Ising model on the bcc lattice, with J₁, J₃, J₄ and h

The infinite bcc lattice consists of the integer points (x, y, z) with all three coordinates even or all odd, with metric R² = x² + y² + z². Each site has a spin σ = ±1, and H = Σ J σᵢσⱼ − Σ h σᵢ, counting each pair once, with couplings labelled by symmetry class.

class | R² | example | pairs per site
1 | 3 | (0,0,0) to (1,1,1) | 4
3 | 8 | (0,0,0) to (2,2,0) | 6
4 | 11 | (0,0,0) to (3,1,1) | 12

Bound the ground-state energy per site, E₀, for (J₁, J₃, J₄, h) = (4, 2, 1, 58), (3, 1, 1, 40), (3, 2, −1, 31), (20, 8, −1, 128), (−10, 3, 1, 1), (4, 2, 2, 1), (−5, 1, −1, 1) and (10, 6, −2, 13).

With spatial averages M = ⟨σ⟩ and C = ⟨σᵢσⱼ⟩, the energy per site is E = 4J₁C₁ + 6J₃C₃ + 12J₄C₄ − hM. An inequality that holds in every state of a small cluster can be averaged over all the cluster's symmetry images. That makes it a linear constraint on these moments in any configuration, periodic or not. Below, a, b, c, … are the values on a cluster's sites, in order, and brackets give the classes of their pairs. Each step adds a constraint that the last optimum violates, and minimizes E again. The steps were picked from a wider search, with the final certificate known.

For (4, 2, 1, 58), E = −58M + 16C₁ + 12C₃ + 12C₄. Term by term, E ≥ −98 at the moments (M, C₁, C₃, C₄) = (1, −1, −1, −1).
On the pair a (0,0,0), b (1,1,1) [in class 1], L₁ = ⟨(1−a)(1−b)⟩ = 1 − 2M + C₁ ≥ 0. It was −2 at the last optimum; now linear programming gives E ≥ −66 at (1, 1, −1, −1).
On (0,0,0), (3,1,1) [in class 4], L₂ = ⟨(1−a)(1−b)⟩ = 1 − 2M + C₄ ≥ 0. It was −2; now E ≥ −42 at (1, 1, −1, 1).
On (0,0,0), (2,2,0) [in class 3], L₃ = ⟨(1−a)(1−b)⟩ = 1 − 2M + C₃ ≥ 0. It was −2; now E ≥ −40 at (0, −1, −1, −1).
On the triangle a (0,0,0), b (2,2,0), c (1,1,1) [ac, bc in class 1; ab in 3], ⟨(a+b+c)²⟩ = 3 + 4C₁ + 2C₃ ≥ 1, as the sum is odd, so L₄ = 1 + 2C₁ + C₃ ≥ 0. It was −2; now E ≥ −98/3 at (1/3, −1/3, −1/3, −1/3).
On the tetrahedron a (2,0,0), b (0,2,0), c (1,1,1), d (0,0,2) [ac, bc, cd in 1; ab, ad, bd in 3], ⟨(a+b+c+d−1)²⟩ = 5 − 8M + 6C₁ + 6C₃ ≥ 1, so L₅ = 2 − 4M + 3C₁ + 3C₃ ≥ 0. It was −4/3; now E ≥ −29 at (1/2, 0, 0, 0).
On a (2,0,0), b (0,2,0), c (3,1,1), d (1,3,1), e (0,0,2), f (1,1,3) [ac, bd, ef in 1; ab, ae, be, cd, cf, df in 3; ad, af, bc, bf, ce, de in 4], ⟨(a+b+c+d+e+f−3)²⟩ = 15 − 36M + 6C₁ + 12C₃ + 12C₄ ≥ 1, so L₆ = 7 − 18M + 3C₁ + 6C₃ + 6C₄ ≥ 0. It was −2; now E ≥ −76/3 at (2/3, 1/3, 1/3, 1/3).
On a (1,1,−1), b (0,0,0), c (2,2,0), d (1,−1,1), e (−1,1,1), f (2,0,2), g (0,2,2) [ab, ac, bd, be, df, eg in 1; ad, ae, bc, bf, bg, cf, cg, de, fg in 3; af, ag, cd, ce, dg, ef in 4], ⟨(a+b+c+d+e+f+g−4)²⟩ = 23 − 56M + 12C₁ + 18C₃ + 12C₄ ≥ 1, so L₇ = 11 − 28M + 6C₁ + 9C₃ + 6C₄ ≥ 0. It was −2/3; now E ≥ −25 at (1/2, 0, 1/3, 0).
The certificate is E + 25 = (37/4)L₁ + (3/2)L₂ + (5/4)L₆ + (1/2)L₇, in which no term is negative. From above, a search of periodic cells suggests σ = −1 only at (0,0,0), with periods (0,2,0), (2,0,2), (2,0,−2) (4-site cell). Per cell 8 of 16, 8 of 24 and 24 of 48 pairs are antiparallel, which matches the optimum, so E₀ = −25.
Relative to the ordering energy (a uniformly random configuration’s energy minus this one’s), 25, the gap went 292%, 164%, 68%, 60%, 31%, 16%, 1.3%, 0, and dropping one constraint reopens it to 32% (L₁), 4.0% (L₂), 4.0% (L₆) or 1.3% (L₇). As C₃ = 1/3 − (1/2)L₁ − L₂ + (1/6)L₆, any configuration within ε of E₀ has 1/3 − (2/3)ε ≤ C₃ ≤ 1/3 + (2/15)ε.

For (3, 1, 1, 40), E = −40M + 12C₁ + 6C₃ + 12C₄. With L₁ to L₇, E ≥ −62/3 at (1/6, −2/3, 1/3, −2/3).
On the tetrahedron a (0,0,0), b (2,2,0), c (−1,1,1), d (1,1,3) [ac in 1; ab, cd in 3; ad, bc, bd in 4], ⟨(a+b+c+d−1)²⟩ = 5 − 8M + 2C₁ + 4C₃ + 6C₄ ≥ 1, so L₈ = 2 − 4M + C₁ + 2C₃ + 3C₄ ≥ 0. It was −2/3; now E ≥ −58/3 at (1/3, −1/3, 1/3, −1/3).
On the sites of L₇, ⟨(a+b+c+d+e+f+g−2)²⟩ = 11 − 28M + 12C₁ + 18C₃ + 12C₄ ≥ 1, so L₉ = 5 − 14M + 6C₁ + 9C₃ + 6C₄ ≥ 0. It was −2/3; now E ≥ −19 at (1/4, −1/2, 1/2, −1/2).
The certificate is E + 19 = (33/4)L₁ + (27/4)L₂ + (3/4)L₈ + (1/2)L₉. Take σ = −1 only at (0,0,0), (2,0,0), (0,2,0), with periods (2,2,2), (2,−2,2), (−2,2,2) (8-site cell). Per cell 24 of 32, 12 of 48 and 72 of 96 pairs are antiparallel, which matches the optimum, so E₀ = −19.
Relative to the ordering energy, 19, the gap went 8.8%, 1.8%, 0, and dropping one constraint reopens it to 37% (L₁), 16% (L₂), 1.2% (L₈) or 1.8% (L₉). The simpler choice of σ = −1 only where x ≡ 0 mod 2 (2-site cell, B2 order) has moments (0, −1, 1, −1), so the certificate's nonzero term is L₉ = 2, and it lies (1/2)·2 = 1 above the lower bound.

For (3, 2, −1, 31), E = −31M + 12C₁ + 12C₃ − 12C₄. With L₁ to L₉, E ≥ −55/2 at (1/2, 0, 0, 1).
On (0,0,0), (3,1,1), (1,3,1) [bc in 3; ab, ac in 4], (b+c−a)² ≥ 1 gives L₁₀ = 1 + C₃ − 2C₄ ≥ 0. It was −1; now E ≥ −43/2 at (1/2, 0, 0, 1/2).
On the centred tetrahedron a (0,0,0), b (2,2,0), c (1,1,1), d (2,0,2), e (0,2,2) [ac, bc, cd, ce in 1; ab, ad, ae, bd, be, de in 3], ⟨(a+b+c+d+e−2)²⟩ = 9 − 20M + 8C₁ + 12C₃ ≥ 1, so L₁₁ = 2 − 5M + 2C₁ + 3C₃ ≥ 0. It was −1/2; now E ≥ −21 at (3/5, 1/5, 1/5, 3/5).
On a (0,0,0), b (2,0,0), c (0,2,0), d (1,1,1), e (3,1,1), f (1,3,1), g (0,0,2), k (1,1,3) [ad, bd, be, cd, cf, dg, gk in 1; ab, ac, ag, de, df, dk in a further class 2, with R² = 4; bc, bg, cg, ef, ek, fk in 3; ae, af, ak, bf, bk, ce, ck, eg, fg in 4], ⟨(a+b+c+d−e−f+g−k−1)²⟩ = 9 − 4M + 2C₁ + 12C₃ − 18C₄ ≥ 1, so L₁₂ = 4 − 2M + C₁ + 6C₃ − 9C₄ ≥ 0. It was −6/5; now E ≥ −97/5 at (3/5, 1/5, 1/5, 7/15).
The certificate is E + 97/5 = (154/15)L₁ + (17/5)L₃ + (1/5)L₁₁ + (4/3)L₁₂. Take σ = −1 only where 2x + z ≡ 0 mod 5 (5-site cell). Per cell 8 of 20, 12 of 30 and 16 of 60 pairs are antiparallel, which matches the optimum, so E₀ = −97/5.
Relative to the ordering energy, 97/5, the gap went 42%, 11%, 8.2%, 0, and dropping one constraint reopens it to 51% (L₁), 2.4% (L₃) or 8.2% (L₁₂). Dropping just L₁₁ costs nothing. The simpler choice of σ = +1 everywhere has moments (1, 1, 1, 1), so the certificate's nonzero term is L₁₁ = 2, and it lies (1/5)·2 = 2/5 above the lower bound.

For (20, 8, −1, 128), E = −128M + 80C₁ + 48C₃ − 12C₄. With L₁ to L₁₂, E ≥ −348/5 at (1/5, −3/5, 1/5, 7/15).
On a (0,0,0), b (2,2,0), c (1,−1,1), d (−1,1,1), e (1,1,1), f (2,0,2), g (0,2,2), add these lines, whose means follow the arrows:
  −2(c + d + f + g) − 4(a + e) → −16M
  3(ac + ad) + 2(ae + be + cf + dg + ef + eg) → 18C₁
  af + ag − 2ab → 0, in class 3
  −(cg + df) − 2(bc + bd) → −6C₄
Over 2⁷ states the least sum is −12, so L₁₃ = 6 − 8M + 9C₁ − 3C₄ ≥ 0. It was −12/5; now E ≥ −196/3 at (1/3, −1/3, 1/9, 1/9).
The certificate is E + 196/3 = (28/3)L₁ + (8/3)L₅ + (40/3)L₁₁ + 4L₁₃. Take σ = −1 only where z ≡ 0 mod 3 (3-site cell, C11b order). Per cell 8 of 12, 8 of 18 and 16 of 36 pairs are antiparallel, which matches the optimum, so E₀ = −196/3.
Relative to the ordering energy, 196/3, the gap went 6.5%, 0, and dropping one constraint reopens it to 0.87% (L₁), 4.8% (L₁₁) or 6.5% (L₁₃). Dropping just L₅ costs nothing. As C₃ = 1/9 − (7/9)L₁ + (1/9)L₅ + (2/9)L₁₁, any configuration within ε of E₀ has 1/9 − (1/12)ε ≤ C₃ ≤ 1/9 + (1/24)ε.

For (−10, 3, 1, 1), E = −M − 40C₁ + 18C₃ + 12C₄. With L₁ to L₁₃, E ≥ −139/2 at (−1/2, 1, −1, −1).
On the sites of L₄, (a+b−c)² ≥ 1 gives L₁₄ = 1 − 2C₁ + C₃ ≥ 0. It was −2; now E ≥ −34 at (0, 1, 1, −1).
On (−2,0,0), (0,2,0), (1,1,1) [bc in 1; ab in 3; ac in 4], (a−b+c)² ≥ 1 gives L₁₅ = 1 − C₁ − C₃ + C₄ ≥ 0. It was −2; now E ≥ −31 at (−1/3, 1/3, −1/3, −1).
On the sites of L₁₀, (a+b+c)² ≥ 1 gives L₁₆ = 1 + C₃ + 2C₄ ≥ 0. It was −4/3; now E ≥ −105/4 at (1/4, 1/2, 0, −1/2).
On the sites of L₁₁, ⟨(a+b−2c+d+e−1)²⟩ = 9 − 4M − 16C₁ + 12C₃ ≥ 1, so L₁₇ = 2 − M − 4C₁ + 3C₃ ≥ 0. It was −1/4; now E ≥ −26 at (0, 1/2, 0, −1/2).
On a (−1,−1,−1), b (0,0,0), c (2,0,0), d (0,2,0), e (1,1,1), f (0,0,2), add:
  −(ab + be + ce + de + ef) → −5C₁
  cd + cf + df → 3C₃
  ac + ad + af → 3C₄
Over 2⁶ states the least sum is −3, so L₁₈ = 3 − 5C₁ + 3C₃ + 3C₄ ≥ 0. It was −1; now E ≥ −23 at (1/5, 3/5, 1/5, −1/5).
On a (1,1,−1), b (0,0,0), c (2,0,0), d (0,2,0), e (1,−1,1), f (−1,1,1), g (1,1,1), k (0,0,2), add:
  −2(ac + ad + ce + df + ek + fk) − 6(ab + be + bf + bg + cg + dg + gk) → −54C₁
  ae + af + cd + ck + dk + ef → 6C₃
  6(ak + cf + de) → 18C₄
Over 2⁸ states the least sum is −30, so L₁₉ = 5 − 9C₁ + C₃ + 3C₄ ≥ 0. It was −4/5; now E ≥ −22 at (0, 1/2, 0, −1/6).
The certificate is E + 22 = (11/2)L₁₄ + L₁₇ + (11/4)L₁₈ + (5/4)L₁₉. Take σ = −1 only where x − z ≡ 0, 2 mod 8 (4-site cell). Per cell 4 of 16, 12 of 24 and 28 of 48 pairs are antiparallel, which matches the optimum, so E₀ = −22.
Relative to the ordering energy, 22, the gap went 216%, 55%, 41%, 19%, 18%, 4.5%, 0, and dropping one constraint reopens it to 10% (L₁₄), 1.9% (L₁₇), 10% (L₁₈) or 4.5% (L₁₉). For general couplings the multipliers are (6J₃ − 2J₁ − 22J₄ − 5h)/2 on L₁₄, h on L₁₇, (2J₁ + 6J₃ + 14J₄ − h)/4 on L₁₈ and (2J₄ + h − 2J₁ − 6J₃)/4 on L₁₉. Varying h alone, the proof holds for 0 ≤ h ≤ 16/5.

For (4, 2, 2, 1), E = −M + 16C₁ + 12C₃ + 24C₄. With L₁ to L₁₉, E ≥ −28 at (0, −1, 1, −1).
The certificate is E + 28 = (1/2)L₁ + (31/4)L₄ + (17/4)L₁₆ + (31/2)(1 + C₄). Take σ = −1 only where x ≡ 0 mod 2 (2-site cell, B2 order). Per cell 8 of 8, 0 of 12 and 24 of 24 pairs are antiparallel, which matches the optimum, so E₀ = −28.
Relative to the ordering energy, 28, dropping one constraint reopens the gap to 19% (L₁₆). Dropping just L₁ or L₄ costs nothing. For general couplings the multipliers are h/2 on L₁, (8J₁ − h)/4 on L₄, (24J₃ + h − 8J₁)/4 on L₁₆ and (8J₁ − 24J₃ + 24J₄ − h)/2 on (1 + C₄). Varying h alone, the proof holds for 0 ≤ h ≤ 32.

For (−5, 1, −1, 1), E = −M − 20C₁ + 6C₃ − 12C₄. With L₁ to L₁₉, E ≥ −27 at (1, 1, 1, 1).
The certificate is E + 27 = 3L₁₀ + L₁₇ + 16(1 − C₁) + 6(1 − C₄). Take σ = +1 everywhere. Per cell 0 of 4, 0 of 6 and 0 of 12 pairs are antiparallel, which matches the optimum, so E₀ = −27.
For general couplings the multipliers are 6J₃ − 3h on L₁₀, h on L₁₇, −4J₁ − 4h on (1 − C₁) and 6h − 12J₃ − 12J₄ on (1 − C₄). Varying h alone, the proof holds for 0 ≤ h ≤ 2.

For (10, 6, −2, 13), E = −13M + 40C₁ + 36C₃ − 24C₄. With L₁ to L₁₉, E ≥ −3291/109 at (11/109, −51/109, −7/109, 107/327).
On the sites of L₁₁, ⟨(a+b+c+d+e)²⟩ = 5 + 8C₁ + 12C₃ ≥ 1, so L₂₀ = 1 + 2C₁ + 3C₃ ≥ 0. It was −14/109; now E ≥ −653/22 at (1/22, −1/2, 0, 25/66).
On the sites of L₁₁, ⟨(a+b+2c+d+e−1)²⟩ = 9 − 12M + 16C₁ + 12C₃ ≥ 1, so L₂₁ = 2 − 3M + 4C₁ + 3C₃ ≥ 0. It was −3/22; now E ≥ −2321/79 at (1/79, −41/79, 3/79, 97/237).
On a (1,1,−1), b (0,0,0), c (2,0,0), d (0,2,0), e (2,2,0), f (1,−1,1), g (−1,1,1), k (1,1,1), l (3,1,1), m (1,3,1), o (0,0,2), p (2,0,2), r (0,2,2), s (2,2,2), t (1,1,3), add:
  −(b + c + d + e + o + p + r + s) − 4k → −12M
  4(bk + ck + dk + ek + ko + kp + kr + ks) → 32C₁
  af + ag + al + am + be + bp + br + cd + co + cs + do + ds + ep + er + fg + fl + ft + gm + gt + lm + lt + mt + os + pr → 24C₃
  −(ao + ap + ar + as + bl + bm + bt + cg + cm + ct + df + dl + dt + ef + eg + et + fr + fs + gp + gs + lo + lr + mo + mp) → −24C₄
  bc + bd + bo + ce + cp + de + dr + es + op + or + ps + rs − 2(ak + fk + gk + kl + km + kt) → 0, in class 2
Over 2¹⁵ states the least sum is −20, so L₂₂ = 5 − 3M + 8C₁ + 6C₃ − 6C₄ ≥ 0. It was −112/79; now E ≥ −266/11 at (2/11, −5/22, −2/11, 17/66).
On a cluster of 18 sites, optimized weights (not listed), checked on all 2¹⁸ states, give L₂₃ = 101 − 56M + 156C₁ + 150C₃ − 111C₄ ≥ 0. It was −1/2; now E ≥ −1329/55 at (9/55, −14/55, −9/55, 41/165).
The certificate is E + 1329/55 = (16/5)L₂₀ + (18/55)L₂₁ + (183/55)L₂₂ + (2/55)L₂₃. Take σ = −1 only where 3x − z ≡ 0, 2 mod 8 (4-site cell). Per cell 12 of 16, 12 of 24 and 20 of 48 pairs are antiparallel, and the moments are (0, −1/2, 0, 1/6), so −1329/55 ≤ E₀ ≤ −24. The gap, (2/55)·(9/2) = 9/55, comes from L₂₃ = 9/2. The search did not close it.
Relative to the ordering energy, 24, the gap went 26%, 24%, 22%, 0.76%, 0.68%, and dropping one constraint widens it to 4.5% (L₂₀), 0.78% (L₂₁), 4.1% (L₂₂) or 0.76% (L₂₃). The simpler choice of σ = −1 only where z ≡ 0 mod 3 (3-site cell, C11b order) has moments (1/3, −1/3, 1/9, 1/9), so the certificate's nonzero terms are L₂₀ = 2/3, L₂₂ = 4/3 and L₂₃ = 104/3, and it lies (16/5)·(2/3) + (183/55)·(4/3) + (2/55)·(104/3) = 1292/165 above the lower bound.

The searches whose results were kept took 3 s.